17 particles with the Coulomb repulsion 1/r in a periodic 2D cell

17 identical classical particles lie in a periodic cell of area 17, which is a square. They and their images interact by v(r) = 1/r, in a uniform neutralizing background. Enclose e₀, the least value of the energy per particle e.

Bounds, including those on the frustration, are rounded outwards (lower ones down, upper ones up) after allowing for numerical error, which can move even a round value. Gaps come from the printed bounds.

The edges are 4.123, 4.123, and the wave exp(2πik·x) with indices (n₁ n₂) has k² = q/17, where q = n₁² + n₂². Take Ewald's split v = s + w with s = erfc(√π r)/r, and let a hat denote the Fourier transform. Then e = b + ½ Σ s(r) + ½ Σ m ŵ(k). The first sum is over a particle's partners and images, averaged over particles, and the second over k ≠ 0, with m = |Σ exp(2πik·x)|²/289. The constant is b = [−ŝ(0) − w(0)]/2 = −2. Both sums are nonnegative, so e₀ ≥ −2.0001.

A Bravais lattice fits if its reciprocal basis has integer indices with determinant ±17. The best found are:
basis | q | first three r (partners) | ½ Σ s | ½ Σ m ŵ | e, at most
(1 4) (4 −1) | 17, 17 | 1 (4), 1.414 (4), 2 (4) | 0.02493 | 0.02493 | −1.9501
(3 −2) (4 3) | 13, 25 | 0.874 (2), 1.213 (2), 1.237 (2) | 0.0360 | 0.0360 | −1.9280
(1 3) (5 −2) | 10, 29 | 0.767 (2), 1.306 (2), 1.475 (2) | 0.0722 | 0.0722 | −1.855
(1 2) (7 −3) | 5, 58 | 0.542 (2), 1.085 (2), 1.627 (2) | 0.327 | 0.327 | −1.346
The best of 304 numerical descents is lower by 0.0012. A particle's nearest partners average 0.24 at 0.94, 0.94 at 0.96–0.98, 0.71 at 0.99–1.01, 0.47 at 1.02–1.03, 0.24 at 1.04 and 0.47 at 1.07, and its verified energy gives e₀ ≤ −1.9513.

Following Delsarte and Yudin, move a function g(x) = Σ g_k cos(2πk·x)/17 from the first sum to the second. Both stay nonnegative if g lies below s summed over images and g_k ≥ −ŵ(k), and the bound rises by [g₀ − g(0)]/2. Linear programs find g, and Taylor bounds on boxes prove the inequality. Gaps are relative to the 0.0487 between b and the upper bound. Unused waves have g_k = 0, so their ½ Σ m ŵ is dropped, which is listed for the best trial on the same scale. The relaxed (dual) optimum can give an unused wave an impossible m ≤ −0.002, and the first with k² < 5.5 is named.
q up to | waves | lower bound | gap | dropped | violated | seconds
5 | 20 | −1.9912 | 82% | 48% | m(2 2) = −0.66 | 0.1
10 | 36 | −1.9825 | 64% | 47% | m(3 2) = −0.18 | 0.09
18 | 60 | −1.9743 | 47% | 20% | m(4 4) = −0.25 | 0.2
37 | 120 | −1.9585 | 15% | under 0.1% | m(6 2) = −0.17 | 0.2
53 | 176 | −1.9582 | 14% | under 0.1% | m(6 5) = −0.083 | 0.4
85 | 276 | −1.9581 | 14% | under 0.1% | – | 0.4
So −1.9581 ≤ e₀ ≤ −1.9513.

Some waves of the best certificate, with m averaged over those related by symmetry (uncertified; 0 means zero within the solvers' tolerance):
indices | number | q | k | ŵ | ŵ + g_k | m, relaxed | m, trial
(1 0) | 4 | 1 | 0.243 | 2.24 | 2.29 | 0 | 4×10⁻⁵
(1 1) | 4 | 2 | 0.343 | 1.14 | 1.16 | 0 | 8×10⁻⁷
(2 0) | 4 | 4 | 0.485 | 0.462 | 0.467 | 0 | 1×10⁻⁵
(2 1) | 8 | 5 | 0.542 | 0.321 | 0.315 | 0 | 0.00097
(2 2) | 4 | 8 | 0.686 | 0.125 | 0.105 | 0 | 0.0001
(3 0) | 4 | 9 | 0.728 | 0.0937 | 0.0746 | 0 | 2×10⁻⁵
(3 1) | 8 | 10 | 0.767 | 0.0711 | 0.0513 | 0 | 0.0011
(3 2) | 8 | 13 | 0.874 | 0.0325 | 0.0135 | 0 | 0.024
(4 0) | 4 | 16 | 0.970 | 0.0155 | 0 | 0.078 | 0.21
(4 1) | 8 | 17 | 1.000 | 0.0122 | 0 | 0.12 | 0.036
(3 3) | 4 | 18 | 1.029 | 0.00962 | 0 | 0.18 | 0.12
(4 2) | 8 | 20 | 1.085 | 0.00604 | 0 | 0.33 | 0.36
(4 3) | 8 | 25 | 1.213 | 0.00195 | 0 | 0.076 | 0.011
(5 0) | 4 | 25 | 1.213 | 0.00195 | 0 | 0.27 | 0.034
(5 1) | 8 | 26 | 1.237 | 0.00157 | 5.8×10⁻⁵ | 0 | 0.076
(5 2) | 8 | 29 | 1.306 | 0.000812 | 0.0014 | 0 | 0.066
Over all waves, and from unrounded values, the trial's ½ Σ (ŵ + g_k) m is 58% of the gap, with 19% from (3 2), and its pairs' s − g is the rest.

The infinite triangular crystal has e = −1.96052. This cell provably frustrates it, by between 0.0024 and 0.0093 per particle.